Gap of an XYZ ferromagnet at its factorizing field on the triangular lattice

Spins ½ sit on the triangular lattice (each site has 6 neighbours). H sums a term h over the bonds: P + (3/2)Q, where P projects on |↑↑⟩ − 3|↓↓⟩ and Q on the singlet. Bound the least nonzero level Δ in the limit of large tori.

All bounds are rounded outwards (lower ones down, upper ones up). The percentage width comes from the printed bounds.

In Pauli matrices, h = 5/8 − (21/40)XX′ − (9/40)YY′ − (1/8)ZZ′ − (1/5)(Z + Z′). The two uniform products of |↑⟩ ± (√3/3)|↓⟩ have zero energy, and overlap by 1/2 per site.

Upper bounds. Call one ground state's spin 0 and the orthogonal spin 1. Then h gives 01 the energy 21/20 and 11 the energy 2/5, with amplitude −9/20 for 01 ↔ 10 and −√3/5 for 01 ↔ 11. Waves of a few flips become orthogonal to both ground states on large tori. One flip spread evenly over all sites costs 6 × 3/5 = 18/5. The normalized uniform waves of one flip and two on bonds have the matrix [[18/5,−6/5], [−6/5,91/10]], whose lowest level gives Δ ≤ 3.35. Bloch waves of all configurations within 1, 2, 3 moves of one flip (4, 21, 118 per cell, 0.1 s) give 3.35, 3.30, 3.29, and 92.4% of the best one's weight is on single flips. Allowing up to 5 moves gains nothing in the first 3 digits.

Lower bounds come from H² ≥ γH. In H², products of disjoint bonds are ≥ 0, and adjacent ones obey {h,h′} ≥ −c(h + h′), with c set by the worse parity sector of three spins:
on ↓↑↑, ↑↓↑, ↑↑↓, ↓↓↓: h + h′ = [[17,−15,0,−6], [−15,30,−15,0], [0,−15,17,−6], [−6,0,−6,36]]/20, {h,h′} = [[60,−255,261,−198], [−255,450,−255,180], [261,−255,60,−198], [−198,180,−198,648]]/400, c = 201/340
Also h ≤ h² ≤ (3/2)h. So each bond is left with γ = 1 − 10 × 201/340 ≈ −4.9, which proves nothing.

Knabe's argument squares the star of bonds at each site, which counts each adjacent pair once and each h² twice. The star of 6 has gap ≥ 0.661. Then each bond is left with γ = 0.661 + 0.661 − 3/2 ≈ −0.18, which proves nothing.
The triangles of bonds have gap 6/5. Square each instead, correct the count of h², and pay c for the adjacent pairs left over. Then each bond is left with γ = 2 × 6/5 − 3/2 − 6 × 201/340 ≈ −2.6, which proves nothing.

A semidefinite program instead splits H² − γH, sharing out its nearby products and each P and Q among clusters so that every cluster's operator is ≥ 0:
clusters added | shapes so far | unknown weights | Δ ≥ | seconds
three connected sites | 3 | 6 | fails (≈ −0.82) | 0.02
a site with its neighbours and all their mutual bonds | 4 | 19 | 1.99 | 0.2
all connected sets of 4 | 11 | 71 | 1.99 | 0.3
all connected sets of 5 | 33 | 377 | 2.29 | 1
Without the products of disjoint bonds, the last row would give 0.639.

So 2.29 ≤ Δ ≤ 3.29, a width of 30% of the upper bound.